Raising a lower bound with dressed operators: 6 electrons in 6 orbitals of triplet cyanonitrene

Triplet cyanonitrene (CN₂, SMILES N#C[N], with its heavy atoms numbered from the left). It lies along z. Bond lengths in Å: N1–C, C–N3 1.21. We keep 6 electrons in 6 localized ROHF/6-31G* orbitals of the triplet, and freeze the other 14. Filled in the mean field: 1 = sp(N1), 2 = πy(N1–C–N3). Half filled: 3 = px(N1) − px(N3), 4 = py(N1) − py(N3). Empty: 5 = πy*(N1–C–N3), 6 = outer sp(N1). Outer orbitals lie beyond the valence shells.

Let a_p and b_p remove an up and a down electron from orbital p, and E_pq = a_p†a_q + b_p†b_q. Then H = Σ h_pq E_pq + ½ Σ (pq|rs) (E_pq E_rs − δ_qr E_ps) is defined by these rounded integrals, with h_pq = h_qp and (pq|rs) = (qp|rs) = (rs|pq). Any others are set to zero. That can drop small repulsion integrals, apart from their mean field, which we add to h. With that and the rounding, this H is only a model of the active space. Energies are in millihartree.
h11 = −2966, h22 = −2462, h33 = −2427, h44 = −2345, h55 = −2032, h66 = −1466, h16 = 432, h24 = −298, h25 = −71, h45 = −289
(11|11) = 771, (11|22) = 359, (11|33) = 411, (11|44) = 411, (11|55) = 391, (11|66) = 614, (22|22) = 452, (22|33) = 391, (22|44) = 415, (22|55) = 468, (22|66) = 306, (33|33) = 451, (33|44) = 416, (33|55) = 409, (33|66) = 343, (44|44) = 451, (44|55) = 434, (44|66) = 344, (55|55) = 503, (55|66) = 329, (66|66) = 542
(12|12) = 20, (13|13) = 44, (14|14) = 44, (15|15) = 35, (16|16) = 127, (23|23) = 11, (24|24) = 142, (25|25) = 101, (26|26) = 6, (34|34) = 17, (35|35) = 9, (36|36) = 12, (45|45) = 122, (46|46) = 13, (56|56) = 10
(11|16) = −181, (11|24) = 164, (11|25) = 60, (11|45) = 164, (22|16) = −55, (22|25) = −39, (33|16) = −77, (33|25) = 33, (44|16) = −79, (44|25) = 46, (55|16) = −69, (55|25) = −39, (66|16) = −109, (66|24) = 125, (66|25) = 43, (66|45) = 124
(12|14) = 29, (12|15) = 24, (12|26) = −5, (12|46) = −7, (12|56) = −9, (13|36) = −6, (14|15) = 38, (14|26) = −7, (14|46) = −11, (14|56) = −13, (15|26) = −8, (15|46) = −10, (15|56) = −11, (16|24) = −49, (16|25) = −30, (16|45) = −54, (23|35) = 8, (24|45) = 123, (26|46) = 8, (26|56) = 7, (46|56) = 11

E₀ is the lowest energy of this finite-basis H for 6 electrons with total spin 1. ⟨H⟩ is linear in the moments γ_pq = ⟨E_pq⟩ and Γ(pq|rs) = ⟨E_pq E_rs⟩ − δ_qr γ_ps, the spin-free one- and two-electron reduced density matrices (RDMs). As H is real, we can take the state to be real, with γ_pq = γ_qp and Γ(pq|rs) = Γ(rs|pq) = Γ(qp|sr). Minimizing ⟨H⟩ over all values of the moments that meet a chosen set of necessary conditions is a semidefinite program, and gives a lower bound (the variational 2-RDM method, or bootstrap).

Our operators are the excitations E_pq, the triplet excitations M_pq = √6 b_p†a_q, the singlet pairs S_pq = b_q a_p + b_p a_q, the triplet pairs T_pq = √6 a_q a_p, the hole pairs S† and T†, and c_p = √2 a_p and c†. The square roots only clear fractions. Averaging a state over all directions of its spin leaves γ and Γ unchanged, so we always do so, for trial states too. Then γ and Γ determine the averages of our operators' products, through ⟨a_p†a_q⟩ = γ_pq/2, ⟨a_p†b_r†b_s a_q⟩ = [2Γ(pq|rs) + Γ(ps|rq)]/6 and ⟨a_p†a_r†a_s a_q⟩ = [Γ(pq|rs) − Γ(ps|rq)]/6, and the same with a and b exchanged.

The N-representability conditions that we impose are:
- Sum rules, two for the number of electrons and one for the total spin: Σ γ_pp = 6, Σ_r Γ(pq|rr) = 5γ_pq and Σ Γ(pq|qp) = −10.
- The square O†O has ⟨O†O⟩ ≥ 0 for every real combination O of the operators in a chosen basis, so that their moment matrix ⟨A†B⟩ is positive semidefinite. It has a block for each type of operator, and the constant 1 counts as type E. Complete blocks give the P (S, T), Q (S†, T†) and G (E, M) conditions.

For a cubic operator O, the three-body terms cancel in the anticommutator {O†, O} = O†O + OO†, which we take as its square. So ⟨{O†, O}⟩ ≥ 0 is one more condition on the same moments (Erdahl). Cubic operators in the basis get blocks of their own, with entries ⟨{A†, B}⟩. The blocks Ec and Ma hold the products E_pq c_r (spin 1/2) and M_pq a_r (spin 3/2), and if complete they give the T2 condition. Sc and Ta hold S_pq c_r (spin 1/2) and T_pq a_r (spin 3/2), and give T1. Not all are independent, as S_pq c_r + S_qr c_p + S_rp c_q = 0.

This H is small enough to diagonalize, so we do that first. To make a trial state, we take the main kets of the exact lowest state, and optimize and round their amplitudes. This trial state, which we don't normalize, gives an upper bound. In its kets, pq creates the singlet pair a_p†b_q† + a_q†b_p†, pp creates a_p†b_p†, and a lone p creates a_p†.
ψ = 500|11 22 3 4⟩ − 57|11 55 3 4⟩ − 51|11 45 2 3⟩ − 47|11 24 3 5⟩ − 26|22 66 3 4⟩ − 13|11 34 2 5⟩ + 13|22 44 3 5⟩ + 12|16 22 3 5⟩ − 11|22 55 3 4⟩ + 8|16 44 2 3⟩ + 7|16 25 3 4⟩ + 7|22 46 1 3⟩ + 4|15 22 3 6⟩ + 4|15 26 3 4⟩ + 3|12 44 3 6⟩ + 3|24 66 3 5⟩ + 3|55 66 3 4⟩ − 2|13 22 4 6⟩ − 2|16 44 3 5⟩ − 2|16 55 2 3⟩ − 2|44 55 2 3⟩ + 2|45 66 2 3⟩
Its energy is U ≈ −9654.533, and its correlation energy, counted from its first ket, is 60. The orbitals hold 1.99, 1.93, 1.00, 1.00, 0.07 and 0.01 electrons. By the gap we mean U minus the lower bound, and by a gain or loss a rise or fall of the lower bound. We also use E₀ to judge our progress and decide when to stop.

We start with every linear and quadratic operator in the basis. The bound is then −9663.25.

The solver's cost grows with the size of the moment matrix, so here we add dressed operators: fixed combinations of up to 7 terms, each of which takes only one row. To find candidates, we take the matrix that each cubic block would have if it were complete, as 1 − θ times its value at the minimizer plus θ times its value in ψ. We search it for small submatrices with a negative eigenvalue, and round the lowest eigenvectors of the most promising. There are three ways to use each: imposing only its own square, adding it to the basis as one operator, so that it can mix with the others in its block, and adding each of its terms separately. Each way includes the one before. At each step we try each candidate as one operator, and keep the one that gains most. Afterwards we compare the three ways for the winner and a random sample of the others. Choices are made before rounding, and ties or very near ties are broken arbitrarily. Gains, losses and computed bounds follow from the rounded gaps, so a very small gain or loss shows as zero. Moments, matrix entries, weights and other diagnostics are each rounded from unrounded values, so they can disagree in the last digits, or show as zero when small. Numbers are computed in floating point unless they are called proved. Proved bounds are rounded outwards, and the windows between them come from the printed numbers, as do percentages. By the minimizer we mean the optimal moments, taken near their analytic centre if they aren't unique.

The dual solution is a certificate: it writes ⟨H⟩ as the bound plus nonnegative terms, such as weighted squares. A term's slack is its value in ψ, so the slacks add up to the gap and show where the bound, or ψ, falls short. In a tight certificate, an operator's square can therefore have a large weight only if the operator nearly annihilates ψ. A certificate's split into squares isn't unique, so squares that we quote in different places can come from different splits. If a square averages to −v at the minimizer, forcing it up to zero should raise the bound by about kv²/2, where k is its stiffness. A new operator often gains more than that, since it allows other squares too. One extra solve gives the stiffness of every square: 1/k = gᵀ(∇²Φ)⁻¹g, where g is the gradient of that average with respect to the independent moments, and Φ = −μ Σ log det is the interior-point solver's barrier, summed over the blocks and scalar inequalities, at the central path's point with μ = gap/200.

Step 1. The gap is 8.72. We try 12 candidates, and show 6.
Terms with most slack, taking at most one from each block: the square of M25 − 0.18 M55 − 0.17 M44 − 0.13 M52 + … with weight 96 has 1.4; the square of E16 − 0.84 E45 − 0.82 E24 + 1.06 + … with weight 153 has 0.8; the square of S34† + … with weight 30 has 0.6.
The minimizer has Γ(23|32) = −0.990 (−0.974 in ψ; coefficient 11 in ⟨H⟩, counting every term with this moment) and Γ(35|53) = −0.062 (−0.045 in ψ; coefficient 9 in ⟨H⟩). For A = S23c5, B = S35c2 and C = S22c3,
⟨{A†, A}⟩ = 4 − 2γ22 − 2γ33 − 2γ55 + 2Γ(22|33) + Γ(22|55) + 2Γ(23|32) + Γ(33|55) = −0.03
⟨{A†, B}⟩ = −2 + γ22 + γ33 + γ55 − Γ(22|33) − Γ(23|32) + Γ(25|52) − Γ(33|55) − Γ(35|53) = 0.03, ⟨{B†, B}⟩ = 4 − 2γ22 − 2γ33 − 2γ55 + Γ(22|33) + Γ(22|55) + 2Γ(33|55) + 2Γ(35|53) = −0.03
⟨{A†, C}⟩ = 2γ25 − 2Γ(22|25) + 2Γ(23|35) = −0.20, ⟨{B†, C}⟩ = 2γ25 − 2Γ(22|25) − 2Γ(23|35) − 2Γ(25|33) = 0.21, ⟨{C†, C}⟩ = 8 − 8γ22 − 4γ33 + 4Γ(22|22) + 4Γ(22|33) = 3.90
So O = A − 0.9B + 0.1C has ⟨{O†, O}⟩ = −0.15, against 0.049 in ψ.
θ | O | ⟨{O†, O}⟩ | in ψ | k | kv²/2 | gain from its square | as one operator | as separate terms
0 | E32c5 − E35c2 − 0.2 E32c2 + 0.1 E35c5 | −0.19 | 0.022 | 88 | 1.6 | 1.22 | 1.22 | 1.30
0 | M54a5 − 0.5 M22a4 − 0.1 M24a5 + 0.1 M52a4 | −0.13 | 0.013 | 200 | 1.7 | 1.98 | 1.98 | 2.02
0.7 | M54a5 − 0.6 M22a4 − 0.1 M24a5 + 0.1 M52a4 | −0.14 | 0.017 | 180 | 1.8 | 1.93 | 1.93 | 2.02
0.7 | M54a5 − 0.1 M24a5 + 0.07 M52a4 | −0.089 | 0.011 | 260 | 1.0 | 1.56 | 1.56 | 1.74
0 | S23c5 − 0.05 S55c3 | −0.041 | 0.014 | 1300 | 1.1 | 0.66 | 0.66 | 0.66
0 | S23c5 − 0.9 S35c2 + 0.1 S22c3 | −0.15 | 0.049 | 110 | 1.2 | 1.03 | 1.03 | 1.07
We keep M54a5 − 0.5 M22a4 − 0.1 M24a5 + 0.1 M52a4. To see why M54a5 and M52a4 go together, note that M54a5|11 24 3 5⟩ = M52a4|11 22 3 4⟩. These kets have amplitudes −47 and 500 in ψ, so they cancel in M54a5 + 0.094 M52a4. Its square averages to 0.025 in ψ, against 0.051 for M54a5 alone.

Step 2. The gap is 6.74. We try 13 candidates, and show 6.
Slack in each block or other part of the certificate, leaving out any that rounds to zero: E 2.4, M 1.3, S 0.6, S† 1.5, T 0.4, Ma 0.5.
The off-diagonal moments that lower the minimizer's energy most, relative to ψ, are Γ(11|45) = −0.019 (0.001 in ψ; coefficient 328 in ⟨H⟩), Γ(25|25) = −0.26 (−0.21 in ψ; coefficient 101 in ⟨H⟩), γ24 = 0.004 (0.000 in ψ; coefficient −596 in ⟨H⟩) and Γ(11|16) = 0.013 (0.009 in ψ; coefficient −362 in ⟨H⟩).
The minimizer has Γ(23|35) = −0.17 (−0.13 in ψ; coefficient 16 in ⟨H⟩) and Γ(22|55) = 0.041 (0.051 in ψ). For A = S23c5, B = S22c3 and C = S55c3,
⟨{A†, A}⟩ = 4 − 2γ22 − 2γ33 − 2γ55 + 2Γ(22|33) + Γ(22|55) + 2Γ(23|32) + Γ(33|55) = 0.023
⟨{A†, B}⟩ = 2γ25 − 2Γ(22|25) + 2Γ(23|35) = −0.33, ⟨{B†, B}⟩ = 8 − 8γ22 − 4γ33 + 4Γ(22|22) + 4Γ(22|33) = 3.84
⟨{A†, C}⟩ = 2γ25 − 2Γ(23|35) − 2Γ(25|33) − 2Γ(25|55) = 0.33, ⟨{B†, C}⟩ = 4Γ(25|25) = −1.03, ⟨{C†, C}⟩ = 8 − 4γ33 − 8γ55 + 4Γ(33|55) + 4Γ(55|55) = 3.84
So O = A + 0.1B − 0.07C has ⟨{O†, O}⟩ = −0.018, against 0.013 in ψ.
θ | O | ⟨{O†, O}⟩ | in ψ | k | kv²/2 | gain from its square | as one operator | as separate terms
0 | E35c2 + 0.1 E32c2 − 0.1 E35c5 | −0.018 | 0.0028 | 890 | 0.14 | 0.11 | 0.11 | 0.14
0.7 | E35c2 − 0.9 E32c5 + 0.2 E32c2 − 0.2 E35c5 | −0.068 | 0.0055 | 120 | 0.28 | 0.25 | 0.25 | 0.33
0 | M11a4 + 0.8 M11a2 + 0.7 M41a6 | −0.026 | 0.0060 | 630 | 0.21 | 0.23 | 0.23 | 0.40
0 | M11a6 + 0.2 M21a5 | −0.010 | 0.0039 | 6700 | 0.34 | 0.37 | 0.37 | 0.40
0.7 | S35c2 − 0.9 S23c5 − 0.1 S22c3 + 0.1 S55c3 | −0.069 | 0.0055 | 160 | 0.38 | 0.26 | 0.26 | 0.34
0 | S23c5 + 0.1 S22c3 − 0.07 S55c3 | −0.018 | 0.013 | 1400 | 0.23 | 0.12 | 0.12 | 0.16
We keep M11a6 + 0.2 M21a5. Since M21a5 puts an electron into the nearly full πy(N1–C–N3), and its adjoint puts an electron into the nearly full sp(N1), both nearly annihilate ψ, and its square averages to only 0.19 there.

Step 3. The gap is 6.37. We try 13 candidates, and show 6.
Terms with most slack: the square of E45 + 0.9 E66 + 0.89 E11 − 1.43 + … with weight 113 has 0.8; the square of M54a5 − 0.5 M22a4 − 0.1 M24a5 + 0.1 M52a4 with weight 40 has 0.5; the square of M16 − 0.86 M25 + 0.14 M44 + 0.11 M52 + … with weight 38 has 0.5.
The minimizer has Γ(25|25) = −0.26 (−0.21 in ψ; coefficient 101 in ⟨H⟩). For A = M21a5, B = M41a4, C = M51a2 and D = M31a3,
⟨{A†, A}⟩ = 3γ22 − 2Γ(11|22) + Γ(11|55) − Γ(12|21) − Γ(15|51) − 2Γ(22|55) − Γ(25|52) = 0.1794
⟨{A†, B}⟩ = −2Γ(24|45) − Γ(25|44) = 0.547, ⟨{B†, B}⟩ = 3γ44 − Γ(11|44) − 2Γ(14|41) − 3Γ(44|44) = 2.96
⟨{A†, C}⟩ = −3Γ(25|25) = 0.780, ⟨{B†, C}⟩ = −2Γ(24|45) − Γ(25|44) = 0.55, ⟨{C†, C}⟩ = 3γ55 + Γ(11|22) − 2Γ(11|55) − Γ(12|21) − Γ(15|51) − 2Γ(22|55) − Γ(25|52) = 5.74
⟨{A†, D}⟩ = −2Γ(23|35) − Γ(25|33) = 0.341, ⟨{B†, D}⟩ = −Γ(33|44) − 2Γ(34|43) = 1.00, ⟨{C†, D}⟩ = −2Γ(23|35) − Γ(25|33) = 0.34, ⟨{D†, D}⟩ = 3γ33 − Γ(11|33) − 2Γ(13|31) − 3Γ(33|33) = 3.01
So O = A − 0.14B − 0.12C − 0.05D has ⟨{O†, O}⟩ = −0.010, against 0.032 in ψ.
θ | O | ⟨{O†, O}⟩ | in ψ | k | kv²/2 | gain from its square | as one operator | as separate terms
0 | E32c5 − E35c2 − 0.3 E32c2 + 0.3 E35c5 | −0.082 | 0.020 | 110 | 0.37 | 0.22 | 0.22 | 0.24
0 | E35c2 + 0.14 E32c2 − 0.1 E35c5 | −0.019 | 0.0030 | 940 | 0.17 | 0.09 | 0.09 | 0.10
0 | M21a5 − 0.2 M12a4 + 0.2 M42a6 − 0.15 M41a4 − 0.13 M51a2 − 0.05 M31a3 | −0.020 | 0.031 | 490 | 0.10 | 0.06 | 0.12 | 0.21
0 | M21a5 − 0.14 M41a4 − 0.12 M51a2 − 0.05 M31a3 | −0.010 | 0.032 | 560 | 0.03 | 0.01 | 0.03 | 0.12
0.7 | M64a6 + 0.5 M41a6 + 0.5 M54a5 + 0.4 M22a4 − 0.1 M61a5 | −0.033 | 0.0046 | 340 | 0.19 | 0.03 | 0.03 | 0.08
0.7 | T14a6 + 0.3 T12a6 | −0.014 | 0.0017 | 1600 | 0.16 | 0.12 | 0.12 | 0.12
We keep E32c5 − E35c2 − 0.3 E32c2 + 0.3 E35c5. Note that E35c2|11 45 2 3⟩ = E32c2|11 22 3 4⟩ and E35c2|11 34 2 5⟩ = E32c2|11 22 3 4⟩. In ψ, |11 45 2 3⟩, |11 34 2 5⟩ and |11 22 3 4⟩ have amplitudes −51, −13 and 500, so they cancel in E35c2 + 0.13 E32c2. Its square averages to 0.014 in ψ, against 0.033 for E35c2 alone.

Step 4. The gap is 6.15. We try 16 candidates, and show 4.
The minimizer has γ66 = 0.0114 (0.0080 in ψ) and γ24 = 0.0025 (−0.0003 in ψ; coefficient −596 in ⟨H⟩). For A = T14a6 and B = T12a6,
⟨{A†, A}⟩ = 6 − 3γ11 − 3γ44 − 3γ66 + Γ(11|44) + Γ(11|66) − Γ(14|41) − Γ(16|61) + Γ(44|66) − Γ(46|64) = −0.003
⟨{A†, B}⟩ = −3γ24 + Γ(11|24) − Γ(12|41) + Γ(24|66) − Γ(26|64) = −0.008, ⟨{B†, B}⟩ = 6 − 3γ11 − 3γ22 − 3γ66 + Γ(11|22) + Γ(11|66) − Γ(12|21) − Γ(16|61) + Γ(22|66) − Γ(26|62) = 0.015
So O = A + 0.4B has ⟨{O†, O}⟩ = −0.0070, against 0.0017 in ψ.
θ | O | ⟨{O†, O}⟩ | in ψ | k | kv²/2 | gain from its square | as one operator | as separate terms
0 | M21a5 − 0.2 M12a4 − 0.15 M41a4 − 0.1 M51a2 − 0.05 M31a3 | −0.012 | 0.027 | 520 | 0.04 | 0.02 | 0.02 | 0.15
0.7 | S33c2 − 0.5 S33c4 | −0.018 | 0 | 80 | 0.01 | 0.02 | 0.02 | 0.03
0 | S11c6 − 0.7 S25c1 − 0.4 S24c6 − 0.3 S22c6 | −0.028 | 0.0066 | 1800 | 0.71 | 0.55 | 0.55 | 0.69
0 | T14a6 + 0.4 T12a6 | −0.0070 | 0.0017 | 1800 | 0.04 | 0.07 | 0.07 | 0.07
We keep S11c6 − 0.7 S25c1 − 0.4 S24c6 − 0.3 S22c6. Since S22c6 takes an electron from the nearly empty outer sp(N1), and its adjoint puts an electron into the nearly full πy(N1–C–N3), both nearly annihilate ψ, and its square averages to only 0.12 there.

Step 5. The gap is 5.60. We try 13 candidates, and show 5.
The minimizer has Γ(34|43) = −0.998 (−0.980 in ψ; coefficient 17 in ⟨H⟩). For A = S34c2 and B = S35c4,
⟨{A†, A}⟩ = 4 − 2γ22 − 2γ33 − 2γ44 + Γ(22|33) + Γ(22|44) + 2Γ(33|44) + 2Γ(34|43) = −0.001
⟨{A†, B}⟩ = γ25 − Γ(23|35) + Γ(24|45) − Γ(25|33) = −0.106, ⟨{B†, B}⟩ = 4 − 2γ33 − 2γ44 − 2γ55 + Γ(33|44) + 2Γ(33|55) + 2Γ(35|53) + Γ(44|55) = 1.02
So O = A + 0.1B has ⟨{O†, O}⟩ = −0.012, against 0.021 in ψ.
θ | O | ⟨{O†, O}⟩ | in ψ | k | kv²/2 | gain from its square | as one operator | as separate terms
0 | E31c6 − 0.8 E36c1 | −0.024 | 0.0071 | 250 | 0.07 | 0.06 | 0.08 | 0.08
0 | M22a4 + 0.1 M24a5 − 0.08 M52a4 | −0.0083 | 0.0080 | 340 | 0.01 | 0.04 | 0.11 | 0.13
0 | S25c1 + 0.7 S45c1 + 0.2 S22c6 + 0.2 S24c1 − 0.2 S26c4 | −0.016 | 0.0078 | 1200 | 0.15 | 0.10 | 0.14 | 0.18
0 | S34c2 + 0.1 S35c4 | −0.012 | 0.021 | 770 | 0.06 | 0.10 | 0.10 | 0.10
0.7 | T14a6 + 0.6 T12a6 + 0.6 T15a6 | −0.0091 | 0.00025 | 1300 | 0.05 | 0.08 | 0.08 | 0.09
We keep S25c1 + 0.7 S45c1 + 0.2 S22c6 + 0.2 S24c1 − 0.2 S26c4. Note that S45c1|11 45 2 3⟩ = 2 S24c1|11 22 3 4⟩ and S45c1|11 24 3 5⟩ = S24c1|11 22 3 4⟩. In ψ, |11 45 2 3⟩, |11 24 3 5⟩ and |11 22 3 4⟩ have amplitudes −51, −47 and 500, so they cancel in S45c1 + 0.3 S24c1. Its square averages to 0.010 in ψ, against 0.17 for S45c1 alone.

Step 6. The gap is 5.46. We try 13 candidates, and show 6.
The minimizer has Γ(34|43) = −1.000 (−0.980 in ψ; coefficient 17 in ⟨H⟩). For A = E34c5 and B = E32c4,
⟨{A†, A}⟩ = 2γ33 − Γ(33|55) + 2Γ(34|43) + Γ(44|55) = −0.007
⟨{A†, B}⟩ = −Γ(23|35) + Γ(24|45) = −0.12, ⟨{B†, B}⟩ = 2γ33 + Γ(22|44) + 2Γ(23|32) − Γ(33|44) = 0.99
So O = A + 0.1B has ⟨{O†, O}⟩ = −0.021, against 0.020 in ψ.
θ | O | ⟨{O†, O}⟩ | in ψ | k | kv²/2 | gain from its square | as one operator | as separate terms
0 | E31c6 − 0.8 E36c1 | −0.020 | 0.0071 | 240 | 0.05 | 0.04 | 0.06 | 0.07
0 | E34c5 + 0.1 E32c4 | −0.021 | 0.020 | 440 | 0.10 | 0.12 | 0.13 | 0.13
0.7 | E23c2 − 0.7 E33c3 + 0.7 E43c4 + 0.68 E44c3 + 0.5 E22c3 + 0.06 E25c3 − 0.06 E52c3 | −0.047 | 0.0039 | 82 | 0.09 | 0.02 | 0.02 | 0.12
0.7 | M11a4 − 0.9 M64a6 + 0.7 M11a2 − 0.5 M22a4 − 0.5 M54a5 + 0.4 M21a6 + 0.01 M61a2 | −0.029 | 0.0075 | 200 | 0.08 | 0.06 | 0.07 | 0.22
0 | S34c2 + 0.1 S35c4 | −0.020 | 0.021 | 800 | 0.16 | 0.18 | 0.18 | 0.18
0 | T15a6 + 0.3 T24a5 | −0.011 | 0.0029 | 870 | 0.05 | 0.03 | 0.03 | 0.04
We keep S34c2 + 0.1 S35c4.

Step 7. The gap is 5.28. We try 15 candidates, and show 5.
The minimizer has Γ(14|56) = 0.014 (0.008 in ψ; coefficient −26 in ⟨H⟩) and Γ(12|46) = 0.014 (0.008 in ψ; coefficient −14 in ⟨H⟩). For A = M11a6, B = M21a4, C = M41a5 and D = M21a5,
⟨{A†, A}⟩ = 3γ11 − 3Γ(11|11) − Γ(11|66) − 2Γ(16|61) = 0.0026
⟨{A†, B}⟩ = −2Γ(12|46) − Γ(16|42) = −0.0111, ⟨{B†, B}⟩ = 3γ22 − 2Γ(11|22) + Γ(11|44) − Γ(12|21) − Γ(14|41) − 2Γ(22|44) − Γ(24|42) = 0.076
⟨{A†, C}⟩ = −2Γ(14|56) − Γ(16|54) = −0.0126, ⟨{B†, C}⟩ = −3Γ(24|54) = 0.000, ⟨{C†, C}⟩ = 3γ44 − 2Γ(11|44) + Γ(11|55) − Γ(14|41) − Γ(15|51) − 2Γ(44|55) − Γ(45|54) = 0.084
⟨{A†, D}⟩ = −2Γ(12|56) − Γ(16|52) = −0.026, ⟨{B†, D}⟩ = Γ(11|45) − Γ(14|51) − 2Γ(22|45) − Γ(24|52) = −0.008, ⟨{C†, D}⟩ = 3γ24 − 2Γ(11|24) − Γ(12|41) − 2Γ(24|55) − Γ(25|54) = −0.012, ⟨{D†, D}⟩ = 3γ22 − 2Γ(11|22) + Γ(11|55) − Γ(12|21) − Γ(15|51) − 2Γ(22|55) − Γ(25|52) = 0.19
So O = A + 0.2B + 0.2C + 0.1D has ⟨{O†, O}⟩ = −0.0046, against 0.0049 in ψ.
θ | O | ⟨{O†, O}⟩ | in ψ | k | kv²/2 | gain from its square | as one operator | as separate terms
0 | E32c5 − 0.1 E32c2 + 0.1 E35c5 | −0.017 | 0.0031 | 270 | 0.04 | 0.01 | 0.02 | 0.02
0 | M22a4 − 0.7 M11a2 − 0.6 M11a4 + 0.5 M64a6 + 0.1 M24a5 − 0.1 M52a4 − 0.02 M61a2 | −0.023 | 0.010 | 140 | 0.04 | 0.05 | 0.08 | 0.15
0 | M11a6 + 0.2 M21a4 + 0.2 M41a5 + 0.1 M21a5 | −0.0046 | 0.0049 | 4200 | 0.04 | 0.04 | 0.16 | 0.17
0 | S23c5 + 0.07 S22c3 − 0.07 S55c3 | −0.021 | 0.0053 | 280 | 0.06 | 0.02 | 0.02 | 0.02
0 | T14a6 + 0.7 T15a6 | −0.0043 | 0.00046 | 1100 | 0.01 | 0.01 | 0.01 | 0.01
We keep M11a6 + 0.2 M21a4 + 0.2 M41a5 + 0.1 M21a5.

Step 8. The gap is 5.12. We try 15 candidates, and show 6.
The minimizer has γ66 = 0.0107 (0.0080 in ψ) and Γ(36|63) = −0.008 (−0.004 in ψ; coefficient 12 in ⟨H⟩). For A = S13c6 and B = S36c1,
⟨{A†, A}⟩ = 4 − 2γ11 − 2γ33 − 2γ66 + 2Γ(11|33) + Γ(11|66) + 2Γ(13|31) + Γ(33|66) = −0.005
⟨{A†, B}⟩ = −2 + γ11 + γ33 + γ66 − Γ(11|33) − Γ(13|31) + Γ(16|61) − Γ(33|66) − Γ(36|63) = 0.008, ⟨{B†, B}⟩ = 4 − 2γ11 − 2γ33 − 2γ66 + Γ(11|33) + Γ(11|66) + 2Γ(33|66) + 2Γ(36|63) = −0.001
So O = A − 0.8B has ⟨{O†, O}⟩ = −0.018, against 0.0071 in ψ.
θ | O | ⟨{O†, O}⟩ | in ψ | k | kv²/2 | gain from its square | as one operator | as separate terms
0 | E32c5 − 0.1 E32c2 + 0.1 E35c5 | −0.016 | 0.0031 | 260 | 0.03 | 0.01 | 0.02 | 0.03
0 | E23c2 − 0.6 E33c3 + 0.6 E43c4 + 0.6 E44c3 + 0.5 E22c3 + 0.1 E25c3 + 0.1 E53c2 | −0.035 | 0.015 | 100 | 0.06 | 0.02 | 0.02 | 0.03
0 | M22a4 − 0.5 M11a2 + 0.5 M64a6 − 0.4 M11a4 + 0.1 M24a5 − 0.1 M52a4 | −0.014 | 0.0091 | 180 | 0.02 | 0.04 | 0.08 | 0.12
0 | S13c6 − 0.8 S36c1 | −0.018 | 0.0071 | 380 | 0.06 | 0.04 | 0.06 | 0.06
0.7 | S23c5 + 0.06 S22c3 − 0.06 S55c3 | −0.020 | 0.0033 | 270 | 0.05 | 0.02 | 0.02 | 0.02
0 | T14a6 + 0.6 T15a6 + 0.5 T12a6 | −0.0043 | 0.00025 | 1400 | 0.01 | 0.03 | 0.03 | 0.03
We keep M22a4 − 0.5 M11a2 + 0.5 M64a6 − 0.4 M11a4 + 0.1 M24a5 − 0.1 M52a4. Note that M22a4|11 45 2 3⟩ = −M52a4|11 22 3 4⟩. These kets have amplitudes −51 and 500 in ψ, so they cancel in M22a4 − 0.1 M52a4. Its square averages to 0.026 in ψ, against 0.056 for M22a4 alone.

Step 9. The gap is 5.04. We try 14 candidates, and show 6.
The minimizer has γ66 = 0.0107 (0.0080 in ψ) and Γ(15|15) = −0.057 (−0.041 in ψ; coefficient 35 in ⟨H⟩). For A = S11c6, B = S22c6, C = S24c6 and D = S55c6,
⟨{A†, A}⟩ = 8 − 8γ11 − 4γ66 + 4Γ(11|11) + 4Γ(11|66) = 0.0074
⟨{A†, B}⟩ = 4Γ(12|12) = 0.025, ⟨{B†, B}⟩ = 8 − 8γ22 − 4γ66 + 4Γ(22|22) + 4Γ(22|66) = 0.157
⟨{A†, C}⟩ = 4Γ(12|14) = 0.033, ⟨{B†, C}⟩ = −4γ24 + 4Γ(22|24) + 2Γ(24|66) = 0.006, ⟨{C†, C}⟩ = 4 − 2γ22 − 2γ44 − 2γ66 + 2Γ(22|44) + Γ(22|66) + 2Γ(24|42) + Γ(44|66) = 0.15
⟨{A†, D}⟩ = 4Γ(15|15) = −0.227, ⟨{B†, D}⟩ = 4Γ(25|25) = −1.02, ⟨{C†, D}⟩ = 4Γ(25|45) = 0.01, ⟨{D†, D}⟩ = 8 − 8γ55 − 4γ66 + 4Γ(55|55) + 4Γ(55|66) = 7.52
So O = A + 0.3B − 0.2C + 0.07D has ⟨{O†, O}⟩ = −0.0094, against 0.0045 in ψ.
θ | O | ⟨{O†, O}⟩ | in ψ | k | kv²/2 | gain from its square | as one operator | as separate terms
0 | E32c5 − 0.1 E32c2 + 0.1 E35c5 | −0.015 | 0.0031 | 280 | 0.03 | 0.00 | 0.01 | 0.02
0 | E23c2 − 0.6 E33c3 + 0.6 E43c4 + 0.6 E44c3 + 0.5 E22c3 + 0.1 E25c3 + 0.1 E53c2 | −0.031 | 0.015 | 110 | 0.05 | 0.01 | 0.01 | 0.01
0.7 | M51a6 − 0.03 M14a6 − 0.02 M15a6 | −0.0071 | 0.0010 | 1100 | 0.03 | 0.03 | 0.03 | 0.06
0 | S11c6 + 0.3 S22c6 − 0.2 S24c6 + 0.07 S55c6 | −0.0094 | 0.0045 | 2000 | 0.09 | 0.06 | 0.10 | 0.14
0 | T14a6 + 0.8 T15a6 | −0.0031 | 0.00045 | 870 | <0.01 | 0.00 | 0.00 | 0.00
0.7 | T14a6 + 0.8 T15a6 + 0.4 T12a6 | −0.0040 | 0.00024 | 1200 | 0.01 | 0.01 | 0.01 | 0.01
We keep S11c6 + 0.3 S22c6 − 0.2 S24c6 + 0.07 S55c6. Note that (S22c6)†|11 55 3 4⟩ = (S55c6)†|11 22 3 4⟩. These kets have amplitudes −57 and 500 in ψ, so they cancel in the adjoint of S22c6 + 0.11 S55c6. Its square averages to 0.025 in ψ, against 0.12 for S22c6 alone.

Step 10. The gap is 4.94. We try 15 candidates, and show 6.
Slack by part: E 1.50, M 0.70, S 0.53, S† 0.83, T 0.28, Ec 0.09, Ma 0.53, Sc 0.48.
The minimizer has Γ(23|35) = −0.155 (−0.127 in ψ; coefficient 16 in ⟨H⟩) and Γ(22|55) = 0.042 (0.051 in ψ). For A = E32c5, B = E32c2 and C = E35c5,
⟨{A†, A}⟩ = 2γ33 + Γ(22|55) + 2Γ(23|32) − Γ(33|55) = 0.021
⟨{A†, B}⟩ = Γ(22|25) − Γ(23|35) − Γ(25|33) = 0.15, ⟨{B†, B}⟩ = γ33 + Γ(22|22) − Γ(22|33) = 0.96
⟨{A†, C}⟩ = Γ(23|35) + Γ(25|55) = −0.15, ⟨{B†, C}⟩ = Γ(25|25) = −0.25, ⟨{C†, C}⟩ = γ33 − Γ(33|55) + Γ(55|55) = 0.96
So O = A − 0.1B + 0.1C has ⟨{O†, O}⟩ = −0.015, against 0.0031 in ψ.
θ | O | ⟨{O†, O}⟩ | in ψ | k | kv²/2 | gain from its square | as one operator | as separate terms
0 | E32c5 − 0.1 E32c2 + 0.1 E35c5 | −0.015 | 0.0031 | 280 | 0.03 | 0.02 | 0.02 | 0.03
0.7 | E23c2 − 0.7 E33c3 + 0.7 E43c4 + 0.66 E44c3 + 0.52 E22c3 + 0.06 E25c3 − 0.06 E52c3 | −0.041 | 0.0031 | 89 | 0.07 | 0.02 | 0.02 | 0.04
0 | E33c3 − E43c4 − 0.9 E23c2 − 0.9 E44c3 − 0.5 E22c3 | −0.040 | 0.028 | 73 | 0.06 | 0.02 | 0.02 | 0.03
0.7 | M51a6 − 0.03 M14a6 − 0.02 M15a6 | −0.0070 | 0.0010 | 1100 | 0.03 | 0.04 | 0.04 | 0.06
0.7 | M51a6 + 0.1 M11a4 − 0.1 M21a6 − 0.03 M14a6 − 0.02 M15a6 | −0.0080 | 0.0010 | 1100 | 0.04 | 0.05 | 0.05 | 0.09
0.7 | T12a6 + 0.9 T14a6 + 0.6 T15a6 | −0.0073 | 0.00043 | 510 | 0.01 | 0.01 | 0.01 | 0.01
We keep M51a6 + 0.1 M11a4 − 0.1 M21a6 − 0.03 M14a6 − 0.02 M15a6.

With 10 dressed operators, the bound is −9659.42 and the gap is 4.89. We stop here, because our limited search finds no candidate that gains much, though a wider one might. The operators' squares alone would leave a gap of 5.21, and their separate terms (29 operators) would leave 4.74.
For comparison, a greedy search with up to 10 plain operators, which also adds many operators at once and prunes them, picks these, with the gap after each: T24a5 → 7.14; T12a6, T14a6 and T15a6 → 6.45; S11c6, S25c1, S45c6 and S55c6 → 5.77; M11a6 → 5.66; M21a5 → 5.51.

Completing every cubic block would leave a gap of 0.851.

The sum-of-squares certificate for the conditions that we chose, rounded to rational numbers and verified in exact arithmetic, proves E₀ ≥ −9659.43. These are some of its main squares:
weight | operator | slack
519 | E16 − 0.12 E11 − 0.1 E45 + 0.17 + … | 0.31
126 | E24 + 0.97 E45 + 0.71 E11 − 1.42 + … | 0.60
83 | S11† + 0.5 S24† − 0.21 S16† + 0.2 S45† + … | 0.08
73 | E25 − 0.56 E55 − 0.55 E22 + 1.09 + … | 0.26
47 | M25 − 0.15 M44 − 0.12 M52 − 0.08 M55 + … | 0.41
40 | S45 − 0.55 S16 + 0.28 S24 + 0.13 S66 + … | 0.11

With the trial state, we have proved −9659.43 ≤ E₀ ≤ −9654.53, a window of 4.90, or 8.2% of ψ's correlation energy. Our earlier diagonalization gave E₀ ≈ −9654.72, so the lower bound is off by 4.71 and the upper by 0.19.